The first heavy-hole miniband of a GaAs/AlGaAs superlattice with three layers in 5.5 nm

At zero in-plane momentum, a heavy hole's envelope u(z) has H = −(d/dz) p (d/dz) + V, with p = (38.1/m) meV nm² for a relative mass m. These model layers repeat without end:

layer | material | d (nm) | V (meV) | m
1 | Al0.3Ga0.7As | 1.5 | 150 | 0.38
2 | GaAs | 2 | 0 | 0.35
3 | Al0.1Ga0.9As | 2 | 50 | 0.36

Enclose miniband 1 for all Bloch vectors, in meV.

All bounds are rounded outwards (lower ones down, upper ones up). Widths, gaps and percentages come from the printed bounds.

A free (Neumann) cut lets u jump, so it can only lower the levels. A hard (Dirichlet) one forces u = 0, and can only raise them. Neither leaves any dependence on the Bloch vector. Cutting all three interfaces leaves boxes with levels V + p(jπ/d)², from j = 0 if free and j = 1 if hard. Here p ≈ 100.26, 108.86, 105.8 and pπ²/d² ≈ 439.8, 268.6, 261.1. Rounded outwards, the free levels start 0, 50 and the hard ones 269, 312.

Each level is certified by a count. A layer's solution with end values u and w gives ⟨H − E⟩ = a(u² + w²) − 2buw, where q = √(|E − V|/p), a = pq cot qd and b = pq/sin qd (hyperbolic if E < V). Adding these forms gives an exact Schur complement, a cyclic matrix in which neighbouring interfaces couple by −b (the last by +b if u is antiperiodic). So the levels below E number Σ ⌊qd/π⌋, over layers with E > V, plus that matrix's negative pivots (Wittrick–Williams).

By Floquet theory the bottom of miniband 1 is the first periodic level. At E = 44.4, with p and q unrounded in the later columns:

layer | E − V | q | qd | a | b
1 | −105.6 | 1.0263 | 1.539 | 112.82 | 46.27
2 | 44.4 | 0.6387 | 1.277 | 21.01 | 72.63
3 | −5.6 | 0.2300 | 0.460 | 56.60 | 51.10

From the interface before layer 1, the diagonal is 169.42, 133.83, 77.61 and the corner entry −51.10. These rounded entries have pivots 169, 121, 0.34, of the same signs as the exact ones, so the count is 0 + 0 = 0 and the bottom is above 44.4.

The top of miniband 1 is the first antiperiodic level. At E = 57.3:

layer | E − V | q | qd | a | b
1 | −92.7 | 0.9615 | 1.442 | 107.82 | 48.27
2 | 57.3 | 0.7255 | 1.451 | 9.50 | 79.55
3 | 7.3 | 0.2626 | 0.525 | 47.96 | 55.43

From the interface before layer 1, the diagonal is 155.78, 117.32, 57.46 and the corner entry 55.43. These rounded entries have pivots 156, 102, −0.27, of the same signs as the exact ones, so the count is 0 + 1 = 1 and the top is below 57.3.

Bisecting on the same count gives the levels for each choice of cut:

cut at | bottom ≥ | top ≤ | excess over the last row's width | time
every interface | 0 | 269 | 2015% | –
middle of layer 1 only | 43.3 | 58.9 | 23% | 53 ms on average
middle of layer 2 only | 38.5 | 106.3 | 433% | –
middle of layer 3 only | 37.7 | 72.1 | 170% | –
no cut | 44.49 | 57.21 | – | 38 ms

The free cut in layer 1 loses about 1.2 at the bottom. Adding γu² just after it and subtracting γu² just before it changes nothing in the uncut crystal, but makes the bound 44.19 at γ = 14, 44.49 at γ = 29 and 42.82 at γ = 57 meV nm. These γ are chosen from the uncut crystal's edge state, as about half, once and twice its p(du/dz)/u ≈ 28.6 there.

With no cut, the bottom is also at most 44.50 and the top at least 57.20, so the width lies in [12.70, 12.72]. Miniband 2 starts in [118.41, 118.42], so the gap above lies in [61.20, 61.22].